Dicke model of 10 qubits with a direct dipole coupling

N = 10 qubits with Pauli matrices X, Y, Z couple to an untruncated mode through q = a + a† and y = ΣXᵢ/√N. In units of a's quantum,
H = a†a + 2ΣZᵢ + 0.4qy + 0.1y².
Enclose the ground energy E over all spin sectors, and ⟨q²⟩.

Bounds are rounded outwards (lower ones down, upper ones up). Gaps come from the printed numbers.

With |A|² = A†A, a†a = |a − a†|²/4 + q²/4 − 1/2, so the commuting coordinates x = (q, y) have the potential xᵀKx/4, with K = [1, 0.8; 0.8, 0.4]. The qubits' splitting is Δ = 4. If their total spin were an oscillator (Holstein–Primakoff), the squared frequencies would be the eigenvalues of diag(1, 4)(K + diag(0, 4)), so z² − 18.6z + 15.04 = 0 and z ≈ 0.847, 17.8. The unrounded roots estimate E as (Σ√z − 5)/2 − 20 ≈ −19.933081. A product state with ⟨X⟩ = 0, and each mode in its best Gaussian state, gives E ≤ −19.900000. Ritz's method on 891 permutation-symmetric states about it gives E ≤ −19.933058, a gain of C ≈ 0.0331.

From below, subtract |A|²/4 for one operator A on each mode and each qubit, as if the ground state were a Gaussian in x.
For a: A = (a − a†) + 0.95q + 0.157y. Its commutator leaves (0.95 − 1)/2 = −0.025.
For a qubit: A = −icY + 1.993(X − y/√10) + (0.312q + 2.084y)/√10. Its own X has the weight 1.993 + (2.084 − 1.993)/10 = 2.0021, so c = 4/2.0021 ≈ 1.9979022 makes the commutator supply 2Z. In the sum over the group, Σ(X − y/√N)² = N − y² and its cross terms cancel, so the group costs 10(c² + 1.993²)/4 ≤ 19.909156.
Let W's rows be the linear forms in x that end each A. What is left of K is
K + diag(0, 1.993²) − WᵀW = [0.000156, 0.000642; 0.000642, 0.004344].
That is positive semidefinite, with the nonzero pivots 1.6e-4, 0.0017, so E ≥ −0.025 − 19.909156 = −19.934156.

With more digits, and with parts of W left out:
restriction | lower bound | gap/C | time
no x in the mode's A (adiabatic) | −20.403 | 14 | 20 ms
W diagonal | −20.356 | 13 | 20 ms
no q in the qubits' A | −20.061 | 3.9 | 20 ms
no y in the mode's A | −19.9403 | 0.22 | 20 ms
no restriction | −19.933093 | 0.0011 | 20 ms
The oscillator estimate lies inside the enclosure.

Re-optimized squares give H + 0.01q² ≥ −19.922423 and H − 0.01q² ≥ −19.944016. Subtracting E ≤ −19.933058 and dividing shows 1.0635 ≤ ⟨q²⟩ ≤ 1.0958 in the ground state, where a's vacuum has 1.

With one thing changed, and C taken afresh in each row:
change | product state's energy (⟨X⟩ = 0) | oscillator estimate | E | gap/C
mode–qubit couplings × 0.25 | −19.9000000 | −19.9042224 | [−19.9040200, −19.9040183] | 4.2e-4
× 0.5 | −19.9000000 | −19.9098019 | [−19.9096426, −19.9096392] | 3.5e-4
× 0.75 | −19.900000 | −19.919307 | [−19.919220, −19.919208] | 6.2e-4
× 1.5 | −19.90000 | −19.97602 | [−19.97629, −19.97607] | 0.0029
× 2 | −19.9000 | −20.0492 | [−20.0496, −20.0484] | 0.0081
each N × 4 | −79.9000000 | −79.9330812 | [−79.9330844, −79.9330755] | 2.7e-4
each N × 20 | −399.900000 | −399.933081 | [−399.933096, −399.933080] | 4.8e-4